# Squares that vanish on the high-spin state: the three half-filled orbitals of VH⁻ at 1.68 Å, taken as a quartet

VH⁻, with its nuclei 1.68 Å apart along z. We keep 3 electrons in 3 localized ROHF/def2-TZVP orbitals of the quartet, and freeze the other 22. Half filled in the mean field: 1 = dxy(V), 2 = dyz(V), 3 = dxz(V).

H = Σ h_pq E_pq + ½ Σ (pq|rs) (E_pq E_rs − δ_qr E_ps), where E_pq = a†_p↑ a_q↑ + a†_p↓ a_q↓. It is defined by these rounded integrals, in millihartree, with h_pq = h_qp and (pq|rs) = (qp|rs) = (rs|pq). Any others are zero.
h11 = −1556, h22 = −1543, h33 = −1543
(11|11) = 728, (11|22) = 670, (11|33) = 670, (22|22) = 725, (22|33) = 669, (33|33) = 725
(12|12) = 28, (13|13) = 28, (23|23) = 28

Proved bounds are rounded outwards. Means, estimates and other approximate numbers below are rounded one at a time, so a list of them can miss its exact total in the last digit, and one that shows as zero may just be small.

The determinant |↑↑↑⟩, with every spin up, is the only one with its spin, so it is an exact eigenstate. Its energy is E₀ = −1556 − 1543 − 1543 + 670 + 670 + 669 − 28 − 28 − 28 = −2717. Is it the lowest state of 3 electrons, and by how much? The aim is to decide that by writing H − E₀ as a sum of squares |A|² = A†A with nothing left over.

Diagonalizing in floating point finds no lower state, so try to prove that there is none.

## Which squares can appear

The squares must add up to zero in this state, so each A must annihilate it. Write E12 for E_pq with p = 1 and q = 2, n1 = E11 and T12 = E12 + E21. The state has no singlet pair to remove and no room to add one, so P_pp = a_p↓ a_p↑ and P_pq = a_q↓ a_p↑ + a_p↓ a_q↑ annihilate it, and so do their adjoints. No electron can move either, so E_pq − δ_pq annihilates it too. Operators that remove a triplet pair don't, so the repulsion of triplet pairs has to be disposed of in some other way. Between the pairs pq and rs it is (pr|qs) − (ps|qr), with the lower triangle
12: 642
13: 0, 642
23: 0, 0, 641

## Cancelling the triplet repulsion

Each electron has two partners, so for any symmetric matrix λ we may subtract λ(1) + λ(2) from the repulsion of every pair if we add 2 λ to h. With three orbitals, λ has just as many elements as the triplet matrix, and cancels it exactly. The diagonal needs λ_pp + λ_qq = (pp|qq) − (pq|pq), and the rest λ_pq = (pq|rr) − (pr|rq), where r is the third orbital:
λ11 = 321.5, λ22 = 320.5, λ33 = 320.5

What remains is H − E₀ = Σ M_xy P_x†P_y + f. Between the pairs pq and rs, M is half of (pr|qs) + (ps|qr) for the shifted repulsion:
P11: 85
P22: 28, 84
P33: 28, 28, 84
P12: 0, 0, 0, 28
P13: 0, 0, 0, 0, 28
P23: 0, 0, 0, 0, 0, 28
The one-electron part f vanishes in the high-spin state. With its highest level taken as zero, it is
f = 11 − 11 n1

## Paying for the one-electron part

Let N_s = Σ |P_pp|² + ½ Σ_{p<q} |P_pq|² count the singlet pairs. It equals (3.75 − S(S + 1))/2 for total spin S, and so does the same sum for the adjoints. Call the margin of a matrix the largest γ for which its quadratic form is still a sum of squares after subtracting γ N_s. It is the lowest eigenvalue between normalized pairs, which we round down and check exactly. M has the margin 56, but f favours pairing the electrons in its lowest eigenvectors, and has to be paid for first.

The squares of the adjoints supply one-electron terms. For different p, q and r,
P_pp P_pp† − P_pp† P_pp = 1 − n_p
P_pq P_pq† − P_pq† P_pq = 2 − n_p − n_q
P_pq P_pp† − P_pp† P_pq = −E_pq
P_rq P_rp† − P_rp† P_rq = −E_pq
So look for a symmetric Q with Σ Q_xy (P_y P_x† − P_x† P_y) = f, up to a multiple of the fixed number of electrons. Then what remains is Σ Q_xy P_y P_x† + Σ (M − Q)_xy P_x†P_y. The simplest solution pays for each level with its own P_pp, and for each hop with the P_pp of the lower of its two orbitals:
Q(P11, P11) = 11
Q has the margin 0 and M − Q has 49, so H − E₀ ≥ 49 N_s.

There are more unknowns than equations, so the other pairs can share the load. A numerical search for the largest total margin reaches about 54.6 (computed, not proved), and its rounded Q is
Q(P11, P11) = 20, Q(P22, P22) = 10, Q(P33, P33) = 10, Q(P12, P12) = 1, Q(P13, P13) = 1, Q(P11, P22) = 14, Q(P11, P33) = 14, Q(P22, P33) = 10
Q has the margin 0 and M − Q has 54, so H − E₀ ≥ 54 N_s.

## Result

So it is proved that the multiplet with S = 3/2 is the only ground state of this Hamiltonian, as Hund's first rule would suggest, with the energy −2717 exactly, and that every other spin lies above it by at least the amount in the table. Only these orbitals take part, and they were optimized for one spin, so this doesn't settle the molecule's own spin.
The last column comes from diagonalizing in floating point, and isn't part of the proof.

| S | N_s | lower bound on its energy minus E₀ | computed |
| --- | --- | --- | --- |
| 1/2 | 1.5 | 81 | 82.6 |

# The same method for the three half-filled orbitals of V(CH₃)₃⁻ with its V–C10 bond stretched to 2.45 Å, taken as a quartet

V(CH₃)₃⁻, trigonal planar at the metal, with its V–C10 bond stretched from 2.13 to 2.45 Å. We keep 3 electrons in 3 localized ROHF/def2-SVP orbitals of the quartet, and freeze the other 48. Half filled in the mean field: 1 = d(V), 2 = d′(V), 3 = d′′(V).

H = Σ h_pq E_pq + ½ Σ (pq|rs) (E_pq E_rs − δ_qr E_ps), where E_pq = a†_p↑ a_q↑ + a†_p↓ a_q↓. It is defined by these rounded integrals, in millihartree, with h_pq = h_qp and (pq|rs) = (qp|rs) = (rs|pq). Any others are zero.
h11 = −1412, h22 = −1458, h33 = −1453, h13 = −17
(11|11) = 653, (11|22) = 639, (11|33) = 639, (22|22) = 722, (22|33) = 657, (33|33) = 719
(12|12) = 23, (13|13) = 21, (23|23) = 30
(11|13) = 10, (22|13) = 8, (33|13) = 12
(12|23) = 4

The determinant |↑↑↑⟩, with every spin up, is the only one with its spin, so it is an exact eigenstate. Its energy is E₀ = −1412 − 1458 − 1453 + 639 + 639 + 657 − 23 − 21 − 30 = −2462. Is it the lowest state of 3 electrons, and by how much? The aim is to decide that by writing H − E₀ as a sum of squares |A|² = A†A with nothing left over.

Diagonalizing in floating point finds no lower state, so try to prove that there is none.

## Which squares can appear

The state has no singlet pair to remove and no room to add one, so P_pp = a_p↓ a_p↑ and P_pq = a_q↓ a_p↑ + a_p↓ a_q↑ annihilate it, and so do their adjoints. Operators that remove a triplet pair don't, so the repulsion of triplet pairs has to be disposed of in some other way. Between the pairs pq and rs it is (pr|qs) − (ps|qr), with the lower triangle
12: 616
13: 0, 618
23: −4, 0, 627

## Cancelling the triplet repulsion

Each electron has two partners, so for any symmetric matrix λ we may subtract λ(1) + λ(2) from the repulsion of every pair if we add 2 λ to h. The diagonal needs λ_pp + λ_qq = (pp|qq) − (pq|pq), and the rest λ_pq = (pq|rr) − (pr|rq), where r is the third orbital:
λ11 = 303.5, λ22 = 312.5, λ33 = 314.5, λ13 = 4

What remains is H − E₀ = Σ M_xy P_x†P_y + f. Between the pairs pq and rs, M is half of (pr|qs) + (ps|qr) for the shifted repulsion:
P11: 46
P22: 23, 97
P33: 21, 30, 90
P12: 0, 0, 0, 23
P13: 6, 4, 8, 0, 21
P23: 0, 0, 0, 4, 0, 30
The one-electron part f vanishes in the high-spin state. With its highest level taken as zero, it is
f = 47 − 28 n2 − 19 n3 − 9 T13

## Paying for the one-electron part

Let N_s = Σ |P_pp|² + ½ Σ_{p<q} |P_pq|² count the singlet pairs. It equals (3.75 − S(S + 1))/2 for total spin S, and so does the same sum for the adjoints. M has the margin 32.6, but f favours pairing the electrons in its lowest eigenvectors, and has to be paid for first.

The simplest solution pays for each level with its own P_pp, and for each hop with the P_pp of the lower of its two orbitals:
Q(P22, P22) = 28, Q(P33, P33) = 19, Q(P33, P13) = 9
Q has the margin −6.4 and M − Q has 28.5, so H − E₀ ≥ 22.1 N_s.

A numerical search for the largest total margin reaches about 32.6 (computed, not proved), and its rounded Q is
Q(P11, P11) = 2, Q(P22, P22) = 18, Q(P33, P33) = 10, Q(P12, P12) = 2, Q(P13, P13) = 1, Q(P23, P23) = 13, Q(P11, P22) = 2, Q(P11, P33) = 4, Q(P11, P13) = 1, Q(P22, P13) = −2, Q(P33, P13) = 3, Q(P12, P23) = 5
Q has the margin −0.3 and M − Q has 32.5, so H − E₀ ≥ 32.2 N_s.

## Result

So it is proved that the multiplet with S = 3/2 is the only ground state of this Hamiltonian, as Hund's first rule would suggest, with the energy −2462 exactly, and that every other spin lies above it by at least the amount in the table. Only these orbitals take part, and they were optimized for one spin, so this doesn't settle the molecule's own spin.
The last column comes from diagonalizing in floating point, and isn't part of the proof.

| S | N_s | lower bound on its energy minus E₀ | computed |
| --- | --- | --- | --- |
| 1/2 | 1.5 | 48.3 | 63.1 |

# The same method for the three half-filled orbitals of V(CH₃)₃⁻ with its V–C10 bond stretched to 2.95 Å, taken as a quartet

V(CH₃)₃⁻, trigonal planar at the metal, with its V–C10 bond stretched from 2.13 to 2.95 Å. Its heavy atoms lie in the xz plane. We keep 3 electrons in 3 localized ROHF/def2-SVP orbitals of the quartet, and freeze the other 48. Half filled in the mean field: 1 = dx²−y²(V), 2 = d(V), 3 = d′(V).

H = Σ h_pq E_pq + ½ Σ (pq|rs) (E_pq E_rs − δ_qr E_ps), where E_pq = a†_p↑ a_q↑ + a†_p↓ a_q↓. It is defined by these rounded integrals, in millihartree, with h_pq = h_qp and (pq|rs) = (qp|rs) = (rs|pq). Any others are zero.
h11 = −1485, h22 = −1505, h33 = −1491, h13 = −14
(11|11) = 689, (11|22) = 655, (11|33) = 658, (22|22) = 726, (22|33) = 660, (33|33) = 720
(12|12) = 26, (13|13) = 23, (23|23) = 30
(11|13) = 9, (22|13) = 5, (33|13) = 12
(12|23) = 4

The determinant |↑↑↑⟩, with every spin up, is the only one with its spin, so it is an exact eigenstate. Its energy is E₀ = −1485 − 1505 − 1491 + 655 + 658 + 660 − 26 − 23 − 30 = −2587. Is it the lowest state of 3 electrons, and by how much? The aim is to decide that by writing H − E₀ as a sum of squares |A|² = A†A with nothing left over.

Diagonalizing in floating point finds no lower state, so try to prove that there is none.

## Which squares can appear

The state has no singlet pair to remove and no room to add one, so P_pp = a_p↓ a_p↑ and P_pq = a_q↓ a_p↑ + a_p↓ a_q↑ annihilate it, and so do their adjoints. Operators that remove a triplet pair don't, so the repulsion of triplet pairs has to be disposed of in some other way. Between the pairs pq and rs it is (pr|qs) − (ps|qr), with the lower triangle
12: 629
13: 0, 635
23: −1, 0, 630

## Cancelling the triplet repulsion

Each electron has two partners, so for any symmetric matrix λ we may subtract λ(1) + λ(2) from the repulsion of every pair if we add 2 λ to h. The diagonal needs λ_pp + λ_qq = (pp|qq) − (pq|pq), and the rest λ_pq = (pq|rr) − (pr|rq), where r is the third orbital:
λ11 = 317, λ22 = 312, λ33 = 318, λ13 = 1

What remains is H − E₀ = Σ M_xy P_x†P_y + f. Between the pairs pq and rs, M is half of (pr|qs) + (ps|qr) for the shifted repulsion:
P11: 55
P22: 26, 102
P33: 23, 30, 84
P12: 0, 0, 0, 26
P13: 8, 4, 11, 0, 23
P23: 0, 0, 0, 4, 0, 30
The one-electron part f vanishes in the high-spin state. With its highest level taken as zero, it is
f = 34 − 30 n2 − 4 n3 − 12 T13

## Paying for the one-electron part

Let N_s = Σ |P_pp|² + ½ Σ_{p<q} |P_pq|² count the singlet pairs. It equals (3.75 − S(S + 1))/2 for total spin S, and so does the same sum for the adjoints. M has the margin 35.9, but f favours pairing the electrons in its lowest eigenvectors, and has to be paid for first.

The simplest solution pays for each level with its own P_pp, and for each hop with the P_pp of the lower of its two orbitals:
Q(P22, P22) = 30, Q(P33, P33) = 4, Q(P33, P13) = 12
Q has the margin −15.1 and M − Q has 31.8, so H − E₀ ≥ 16.7 N_s.

A numerical search for the largest total margin reaches about 36.0 (computed, not proved), and its rounded Q is
Q(P11, P11) = 4, Q(P22, P22) = 28, Q(P33, P33) = 4, Q(P12, P12) = 5, Q(P13, P13) = 3, Q(P23, P23) = 9, Q(P11, P22) = 2, Q(P11, P33) = 4, Q(P11, P13) = 2, Q(P22, P13) = −5, Q(P33, P13) = 3, Q(P12, P23) = 7
Q has the margin −0.6 and M − Q has 35.3, so H − E₀ ≥ 34.7 N_s.

## Result

So it is proved that the multiplet with S = 3/2 is the only ground state of this Hamiltonian, as Hund's first rule would suggest, with the energy −2587 exactly, and that every other spin lies above it by at least the amount in the table. Only these orbitals take part, and they were optimized for one spin, so this doesn't settle the molecule's own spin.
The last column comes from diagonalizing in floating point, and isn't part of the proof.

| S | N_s | lower bound on its energy minus E₀ | computed |
| --- | --- | --- | --- |
| 1/2 | 1.5 | 52.05 | 66.1 |

# The same method for the three half-filled orbitals of V(CH₃)₃⁻ with its V–C10 bond stretched to 4.20 Å, taken as a quartet

V(CH₃)₃⁻, trigonal planar at the metal, with its V–C10 bond stretched from 2.13 to 4.20 Å. Its heavy atoms lie in the xz plane. We keep 3 electrons in 3 localized ROHF/def2-SVP orbitals of the quartet, and freeze the other 48. Half filled in the mean field: 1 = dxy(V), 2 = dyz(V), 3 = d(V).

H = Σ h_pq E_pq + ½ Σ (pq|rs) (E_pq E_rs − δ_qr E_ps), where E_pq = a†_p↑ a_q↑ + a†_p↓ a_q↓. It is defined by these rounded integrals, in millihartree, with h_pq = h_qp and (pq|rs) = (qp|rs) = (rs|pq). Any others are zero.
h11 = −1583, h22 = −1579, h33 = −1560, h13 = −3
(11|11) = 723, (11|22) = 671, (11|33) = 674, (22|22) = 731, (22|33) = 661, (33|33) = 719
(12|12) = 28, (13|13) = 24, (23|23) = 30
(11|13) = 1, (22|13) = 2, (33|13) = 1

The determinant |↑↑↑⟩, with every spin up, is the only one with its spin, so it is an exact eigenstate. Its energy is E₀ = −1583 − 1579 − 1560 + 671 + 674 + 661 − 28 − 24 − 30 = −2798. Is it the lowest state of 3 electrons, and by how much? The aim is to decide that by writing H − E₀ as a sum of squares |A|² = A†A with nothing left over.

Diagonalizing in floating point finds no lower state, so try to prove that there is none.

## Which squares can appear

The state has no singlet pair to remove and no room to add one, so P_pp = a_p↓ a_p↑ and P_pq = a_q↓ a_p↑ + a_p↓ a_q↑ annihilate it, and so do their adjoints. Operators that remove a triplet pair don't, so the repulsion of triplet pairs has to be disposed of in some other way. Between the pairs pq and rs it is (pr|qs) − (ps|qr), with the lower triangle
12: 643
13: 0, 650
23: −2, 0, 631

## Cancelling the triplet repulsion

Each electron has two partners, so for any symmetric matrix λ we may subtract λ(1) + λ(2) from the repulsion of every pair if we add 2 λ to h. The diagonal needs λ_pp + λ_qq = (pp|qq) − (pq|pq), and the rest λ_pq = (pq|rr) − (pr|rq), where r is the third orbital:
λ11 = 331, λ22 = 312, λ33 = 319, λ13 = 2

What remains is H − E₀ = Σ M_xy P_x†P_y + f. Between the pairs pq and rs, M is half of (pr|qs) + (ps|qr) for the shifted repulsion:
P11: 61
P22: 28, 107
P33: 24, 30, 81
P12: 0, 0, 0, 28
P13: −1, 0, −1, 0, 24
P23: 0, 0, 0, 0, 0, 30
The one-electron part f vanishes in the high-spin state. With its highest level taken as zero, it is
f = 35 − 34 n2 − n3 + T13

## Paying for the one-electron part

Let N_s = Σ |P_pp|² + ½ Σ_{p<q} |P_pq|² count the singlet pairs. It equals (3.75 − S(S + 1))/2 for total spin S, and so does the same sum for the adjoints. M has the margin 43.5, but f favours pairing the electrons in its lowest eigenvectors, and has to be paid for first.

The simplest solution pays for each level with its own P_pp, and for each hop with the P_pp of the lower of its two orbitals:
Q(P22, P22) = 34, Q(P33, P33) = 1, Q(P33, P13) = −1
Q has the margin −1 and M − Q has 38.2, so H − E₀ ≥ 37.2 N_s.

A numerical search for the largest total margin reaches about 43.5 (computed, not proved), and its rounded Q is
Q(P11, P11) = 2, Q(P22, P22) = 33, Q(P23, P23) = 3, Q(P11, P22) = 7, Q(P12, P23) = −1
Q has the margin −0.7 and M − Q has 43, so H − E₀ ≥ 42.3 N_s.

## Result

So it is proved that the multiplet with S = 3/2 is the only ground state of this Hamiltonian, as Hund's first rule would suggest, with the energy −2798 exactly, and that every other spin lies above it by at least the amount in the table. Only these orbitals take part, and they were optimized for one spin, so this doesn't settle the molecule's own spin.
The last column comes from diagonalizing in floating point, and isn't part of the proof.

| S | N_s | lower bound on its energy minus E₀ | computed |
| --- | --- | --- | --- |
| 1/2 | 1.5 | 63.45 | 74.0 |